A one-dimensional mixture of three Bose gases with contact repulsion

Spinless particles fill an infinite line, with ħ = 1, total density 1 and pair potentials λc δ(x − x′). We bound the ground-state energy per particle, E, at λ = 0.05, 0.1, 0.5 and 2.

Species | Density | Mass | c with A | c with B | c with C
A (boson) | 0.2 | 1 | 6 | 6 | 0
B (boson) | 0.4 | 1 | 6 | 4 | 4
C (boson) | 0.4 | 1 | 0 | 4 | 2

Bounds on E and e(γ) are rounded outwards (lower ones down, upper ones up). Gaps come from the printed numbers.

A Lieb–Liniger gas of density n, inverse mass μ and coupling g has the energy density μn³e(γ)/2, with γ = g/(μn). Here e rises from γ at weak coupling to π²/3, and is enclosed from its integral equation, at the unrounded γ. The lowest state of any symmetry is bosonic, so this is a lower bound for any set of species that share μ and g. Split H into such pieces, where the μ's of those that hold a species add to at most its 1/mass, and the g's of those that hold a pair to at most its λc. The pieces' energies add to a lower bound.

λ | Piece | n | μ | g | γ | e(γ) ≥ | Energy
0.05 | AB | 0.6 | 0.37 | 0.1 | 0.450 | 0.3351 | 0.01339
0.05 | BC | 0.8 | 0.628 | 0.1 | 0.199 | 0.1639 | 0.02635
0.05 | A | 0.2 | 0.63 | 0.2 | 1.59 | 0.8973 | 0.00226
So E ≥ 0.0420. Unused coupling: AB 0.2, BC 0.1.
0.1 | AB | 0.6 | 0.37 | 0.2 | 0.901 | 0.5896 | 0.02356
0.1 | BC | 0.8 | 0.625 | 0.2 | 0.400 | 0.3029 | 0.04846
0.1 | A | 0.2 | 0.63 | 0.4 | 3.17 | 1.396 | 0.00352
So E ≥ 0.0755. Unused coupling: AB 0.4, BC 0.2.
0.5 | AB | 0.6 | 0.36 | 1 | 4.63 | 1.705 | 0.0663
0.5 | BC | 0.8 | 0.639 | 1 | 1.96 | 1.034 | 0.1691
0.5 | A | 0.2 | 0.64 | 2 | 15.6 | 2.595 | 0.0066
So E ≥ 0.242. Unused coupling: AB 2, BC 1.
2 | AB | 0.6 | 0.19 | 4.1 | 36.0 | 2.953 | 0.0606
2 | BC | 0.8 | 0.81 | 3.9 | 6.02 | 1.921 | 0.3983
2 | A | 0.2 | 0.81 | 7.9 | 48.8 | 3.036 | 0.0098
2 | C | 0.4 | 0.19 | 0.1 | 1.32 | 0.7847 | 0.0048
So E ≥ 0.473. Unused coupling: AB 7.9, BC 4.1.

From above, a group of species shares one Lieb–Liniger wavefunction, with μ averaged over its particles and g over its pairs. Groups that overlap are independent, and add the mean field λc n n′ for each two of their species. Separate domains divide the line; n is then the density inside one, and its energy is weighted by its share.

λ | Group | Domain (share) | n | μ | g | γ | e(γ) ≤ | Energy
0.05 | A | 1 (0.48) | 5/12 | 1 | 0.3 | 0.720 | 0.4939 | 0.00857
0.05 | C | 1 (0.48) | 5/6 | 1 | 0.1 | 0.120 | 0.1033 | 0.01435
0.05 | B | 2 (0.52) | 10/13 | 1 | 0.2 | 0.260 | 0.2081 | 0.02463
So E ≤ 0.0476.
0.1 | A | 1 (0.48) | 5/12 | 1 | 0.6 | 1.44 | 0.8377 | 0.01454
0.1 | C | 1 (0.48) | 5/6 | 1 | 0.2 | 0.240 | 0.1939 | 0.02693
0.1 | B | 2 (0.52) | 10/13 | 1 | 0.4 | 0.520 | 0.3783 | 0.04477
So E ≤ 0.0863.
0.5 | A | 1 (0.48) | 5/12 | 1 | 3 | 7.20 | 2.065 | 0.0359
0.5 | C | 1 (0.48) | 5/6 | 1 | 1 | 1.20 | 0.7334 | 0.1019
0.5 | B | 2 (0.52) | 10/13 | 1 | 2 | 2.60 | 1.242 | 0.1470
So E ≤ 0.285.
2 | A | 1 (0.49) | 20/49 | 1 | 12 | 29.4 | 2.887 | 0.0481
2 | C | 1 (0.49) | 40/49 | 1 | 4 | 4.90 | 1.753 | 0.2336
2 | B | 2 (0.51) | 40/51 | 1 | 8 | 10.2 | 2.325 | 0.2860
So E ≤ 0.568.

Method | λ = 0.05 | λ = 0.1 | λ = 0.5 | λ = 2
E ≥, pieces of one species (0.02 s per λ) | 0.0215 | 0.0375 | 0.105 | 0.173
E ≥, pieces of up to two species (0.04 s) | 0.0420 | 0.0755 | 0.242 | 0.473
E ≥, pieces of up to three species (0.04 s) | 0.0420 | 0.0755 | 0.242 | 0.473
E ≤, all independent | 0.0776 | 0.1496 | 0.666 | 2.414
E ≤, one group | 0.0719 | 0.1330 | 0.475 | 1.015
E ≤, all apart | 0.0709 | 0.1305 | 0.457 | 0.973
E ≤, best grouping | 0.0476 | 0.0863 | 0.285 | 0.568
best gap/upper bound | 12% | 13% | 15% | 17%